Casimir bounds for spins 1 on a polyhedron of 6 triangles, 4 quadrilaterals, 2 pentagons and 2 hexagons

All 16 sites have spin s = 1. H = Σ J Sᵢ·Sⱼ over 28 bonds:
J = 1 on the path 1–2–…–16, 1–4, 1–15, 2–11, 3–8, 3–9, 4–6, 5–16, 6–8, 7–13, 10–12, 11–15, 12–14, 14–16
Bound E₀, the lowest of its 4.3×10⁷ energies, by splitting H into solvable pieces.

Bounds are rounded outwards (lower ones down, upper ones up). Gaps, the slack and its shares come from the printed numbers.

If H is a sum of pieces, E₀ is at least the sum of their lowest eigenvalues. S(A) sums the spins on the sites A, so S(A)² = Σ s(s+1) + 2Σ Sᵢ·Sⱼ. Two such spins of sizes a and b, coupled to c (written a ⊗ b → c), have S(A)·S(B) = [c(c+1) − a(a+1) − b(b+1)]/2. Images are under the 4 symmetries generated by (3 11)(4 15)(5 16)(6 14)(7 13)(8 12)(9 10) and (1 2)(3 4)(5 9)(6 8)(10 16)(11 15)(12 14).

Minimizing each bond, E₀ ≥ −28×1×(1 + 1) = −56. That would need S₃·S(2,4,8,9) = −4×2 = −8, below its minimum −5.

A star is a site with some of its neighbours. A linear program shares the couplings among stars:
  0.5 S₃·S(2,4,8,9) ≥ −0.5×1×(4 + 1) = −2.5; likewise S₄·S(1,3,5,6), S₁₁·S(2,10,12,15) and S₁₅·S(1,11,14,16)
  0.5 S₆·S(4,5,7,8) ≥ −0.5×1×(4 + 1) = −2.5; likewise S₈·S(3,6,7,9), S₁₂·S(10,11,13,14) and S₁₄·S(12,13,15,16)
  0.5 S₁·S(2,4,15) ≥ −0.5×1×(3 + 1) = −2; likewise S₂·S(1,3,11)
  0.5 S₅·S(4,6,16) ≥ −0.5×1×(3 + 1) = −2; likewise S₉·S(3,8,10), S₁₀·S(9,11,12) and S₁₆·S(5,14,15)
  0.5 S₇·S(6,8,13) ≥ −0.5×1×(3 + 1) = −2; likewise S₁₃·S(7,12,14)
Pairs in several pieces get their full J: 2×0.5 = 1 on 1–2, 1–4, 3–4, 3–8, 3–9, 5–6, 5–16, 6–7, 6–8, 7–13 (and pairs equivalent by symmetry). So E₀ ≥ −4×2.5 − 4×2.5 − 2×2 − 4×2 − 2×2 = −36. No weights do better: ⟨Sᵢ·Sⱼ⟩ = −2 on 1–2, 3–4, 5–16, 6–8, 7–13; −1 on 1–4, 3–8, 3–9, 5–6, 6–7 (and images) obeys all such inequalities at this energy. But it makes S(6,7,8)² = 6 + 2×(−2×1 − 2) = −2, below its minimum 0.

Adding triangles:
  0.5 S₁·S(2,4,15) ≥ −0.5×1×(3 + 1) = −2; likewise S₂·S(1,3,11)
  0.5 S₃·S(2,4) ≥ −0.5×1×(2 + 1) = −1.5; likewise S₄·S(1,3), S₁₁·S(2,15) and S₁₅·S(1,11)
  0.5 S(3,8,9)² ≥ 0; likewise S(4,5,6)², S(10,11,12)² and S(14,15,16)²
  0.5 S(6,7,8)² ≥ 0; likewise S(12,13,14)²
  S₅·S₁₆ ≥ −1×(1 + 1) = −2; likewise S₉·S₁₀
  S₇·S₁₃ ≥ −1×(1 + 1) = −2
Pairs in several pieces get their full J: 2×0.5 = 1 on 1–2, 1–4, 3–4 (and pairs equivalent by symmetry). Subtract the squares' s(s+1) terms, 9×2 = 18. So E₀ ≥ −2×2 − 4×1.5 − 2×2 − 2 − 18 = −34. Bicliques such as S(1,3)·S(2,4) gain nothing.

Any state's mean energy bounds E₀ from above. A collinear state with 2, 4, 5, 7, 9, 12, 15 down frustrates 3–8, 4–5, 6–8, 10–11, 13–14, 14–16 and gives −22×1 + 6×1 = −16. In a coupled state Sᵢ acts as gᵢS(A) (projection theorem), with g = 1 at first. Joining A to B adds the energy K times the product S(A)·S(B), where K = Σ J gᵢgⱼ over the bonds between them:
  Align S(2,15) to 2: g = 1/2.
  Align S(6,16) to 2: g = 1/2.
  Align S(11,14) to 2: g = 1/2.
  S(11,14) with S₁₂, 2 ⊗ 1 → 1: product (2 − 6 − 2)/2 = −3, K = 2×1×(1/2) = 1, energy −3; g scales by (6 − 3)/2 = 3/2 and −1/2.
  S₇ with S₁₃, 1 ⊗ 1 → 0: product (0 − 2 − 2)/2 = −2, K = 1, energy −2.
  S(2,15) with S(11,12,14), 2 ⊗ 1 → 1: product (2 − 6 − 2)/2 = −3, K = 3×1×(1/2)×(3/4) = 1.125, energy −3.375; g scales by (6 − 3)/2 = 3/2 and −1/2.
  S₅ with S(6,16), 1 ⊗ 2 → 1: product (2 − 2 − 6)/2 = −3, K = 2×1×(1/2) = 1, energy −3; g scales by (2 − 3)/2 = −1/2 and 3/2.
  S₉ with S₁₀, 1 ⊗ 1 → 0: product (0 − 2 − 2)/2 = −2, K = 1, energy −2.
  S(2,11,12,14,15) with S₄, 1 ⊗ 1 → 2: product (6 − 2 − 2)/2 = 1, K = 0, energy 0; g scales by 1/2 and 1/2.
  S₃ with S(5,6,16), 1 ⊗ 1 → 2: product (6 − 2 − 2)/2 = 1, K = 0, energy 0; g scales by 1/2 and 1/2.
  S₁ with S(2,4,11,12,14,15), 1 ⊗ 2 → 1: product (2 − 2 − 6)/2 = −3, K = 2×1×(3/8) + 1×(1/2) = 1.25, energy −3.75; g scales by (2 − 3)/2 = −1/2 and 3/2.
  S(1,2,4,11,12,14,15) with S₈, 1 ⊗ 1 → 2: product (6 − 2 − 2)/2 = 1, K = 0, energy 0; g scales by 1/2 and 1/2.
  S(1,2,4,8,11,12,14,15) with S(3,5,6,16), 2 ⊗ 2 → 0: product (0 − 6 − 6)/2 = −6, K = 1×(9/32)×(1/2) + 2×1×(3/8)×(1/2) + 1×(−1/4)×(3/8) + 1×(3/8)×(3/8) + 1×(1/2)×(1/2) + 1×(−9/64)×(3/8) + 1×(9/32)×(3/8) = 443/512, energy −1329/256.
So E₀ ≤ −2×3 − 2×2 − 3.375 − 3.75 − 1329/256 = −5713/256, with S = 0.

method | certified E₀ | relative gap to −25.313
28 bonds | ≥ −56.000 | 121%
+ 120 stars | ≥ −36.000 | 42%
+ 6 triangles | ≥ −34.000 | 34%
+ 4 bicliques | ≥ −34.000 | 34%
+ mixtures of S(A)², S(B)², S(A)·S(B) on pairs, ≤ 6 connected sites, stars or bicliques (0.3 s) | ≥ −29.504 | 17%
SDP, ⟨O†O⟩ ≥ 0 for O linear in the spins (36 moments, <0.1 s) | ≥ −37.592 | 49%
SDP, O quadratic (1920 moments, 5 s) | ≥ −26.584 | 5.0%
collinear | ≤ −16.000 | 37%
coupled | ≤ −22.316 | 12%
matrix-product state (80 multiplets kept, S = 0, 3 s) | ≤ −25.313 | 0

Uncertified ⟨Sᵢ·Sⱼ⟩, averaged over images, in the matrix-product state (coupled state in brackets): −1.301 (−1.125) on 1–2, −1.237 (−1.148) on 1–4, −1.358 (−1.125) on 3–4, −0.827 (−1.242) on 3–8, −0.152 (−0.018) on 3–9, −0.898 (−0.296) on 5–6, −1.597 (−1.750) on 5–16, −0.756 (0.000) on 6–7, −0.657 (−1.313) on 6–8, −1.307 (−2.000) on 7–13. The last split's slack, −25.313 + 34 = 8.687, divides among its pieces by how far their means in that state (from unrounded correlations) exceed their minima:
piece | mean | minimum | share with images
0.5 S(3,8,9)² | 1.12 | 0 | 52%
0.5 S(6,7,8)² | 0.83 | 0 | 19%
0.5 S₃·S(2,4) | −1.30 | −1.5 | 9%
S₅·S₁₆ | −1.60 | −2 | 9%
S₇·S₁₃ | −1.31 | −2 | 8%
0.5 S₁·S(2,4,15) | −1.89 | −2 | 3%